A Landau-level droplet of five bosons at L = 21 with Coulomb repulsion: bounds from smaller clusters

Five bosons in the plane are restricted to one Landau level, with orbitals of angular momentum 0, 1, 2, … and total angular momentum L = 21, which leaves 221 states. A pair of relative angular momentum m (even) has the energy V_m = (2m − 1)!!/(2m)!!, which is 1/r in the lowest level, scaled. Bound the least interaction energy E.

Bounds are rounded outwards (lower ones down, upper ones up), the certificate's constant down, and the first term of each S(x) up. Gaps come from the printed numbers.

The energy is Σ V_m n_m, where n_m ≥ 0 is the mean number of pairs with that m, so conditions on the n_m bound it from below. The m of the 10 pairs sum to 5/2 times the part of L that isn't in the centre of mass, so Σ m n_m ≤ 5·21/2 = 52.5, a mean m ≤ 21/4. The optimum, on the convex hull of V_m, is n₄ = 3.75 and n₆ = 6.25, with V₄ = 35/128 and V₆ = 231/1024, so E ≥ 3.75·(35/128) + 6.25·(231/1024) → 2.43.

The guiding-centre structure factor at wave number √x is a mean square. Averaged over directions, that says S(x) = 2.5 exp(x/2) + Σ n_m L_m(x) ≥ 0, with Laguerre's L_m. With the first term rounded up, that optimum has S(0.6) ≈ 3.38 + 3.75·(−0.459) + 6.25·(−0.543) ≈ −1.7. Imposing it at 19 points up to x = 5 gives 2.64, at n₂ ≈ 2.08, n₄ ≈ 4.27, n₈ ≈ 2.64 and n₁₀ ≈ 1.02 (rounded afterwards). The rounded certificate is V_m ≥ 0.4448 − 0.026 m + 0.011 L_m(0.6) + 0.114 L_m(0.7) for m = 0, 2, …, 20, so E ≥ 10·0.4448 − 0.026·52.5 − 0.011·3.38 − 0.114·3.55 ≥ 2.64.

Clusters give another bound. Let e_k(M) be the least energy of k particles with angular momentum M. Any k of the five have the same energy per pair as the whole, and a mean internal M ≤ 21(k − 1)/4, so the lower convex hull of e_k over all M ≤ 21 bounds that energy. Only M near the mean are listed, but the hull also takes in the others, bounded by diagonalization or by the hull for k − 1.
k = 3, mean M ≤ 21/2: for M = 6 to 15, e₃ ≥ 0.9897, 0.9897, 0.9259, 0.8102, 0.8102, 0.7854, 0.6984, 0.6984, 0.6811, 0.6234. The hull rests on M = 9 and 12, so E ≥ (10/3)·[(1/2)·0.8102 + (1/2)·0.6984] ≥ 2.51.
k = 4, mean M ≤ 63/4: for M = 11 to 20, e₄ ≥ 2.3125, 1.8092, 1.8092, 1.7522, 1.672, 1.569, 1.569, 1.5241, 1.4919, 1.3977. The hull rests on M = 12 and 16, so E ≥ (10/6)·[(1/16)·1.8092 + (15/16)·1.569] ≥ 2.64.

From above, the best single configuration, in the orbitals 0² 7³ (exponents are occupations), has n₀, n₂, …, n₁₄ ≈ 1.72, 2.31, 3.56, 0.91, 0.26, 0.28, 0.34, 0.63 and, from all its unrounded n_m, E ≤ 4.02. Diagonalization gives 0.003, 3.76, 2.08, 1.56, 1.21, 0.85, 0.42, 0.11 and E ≤ 2.81, with one unit of L in the centre of mass.
bound | largest matrix | E ≥ | gap/2.81 | time
pairs | 1 | 2.43 | 14% | –
pairs and S(x) | 1 | 2.64 | 6.0% | 3 ms
k = 3 | 27 | 2.51 | 11% | 20 ms
k = 4 | 120 | 2.64 | 6.0% | 30 ms

For L = 18 to 23, the best of these methods, rerun at each L, put E in [2.86, 3.35], [2.79, 3.28], [2.71, 2.81], [2.64, 2.81], [2.57, 2.76], [2.52, 2.69].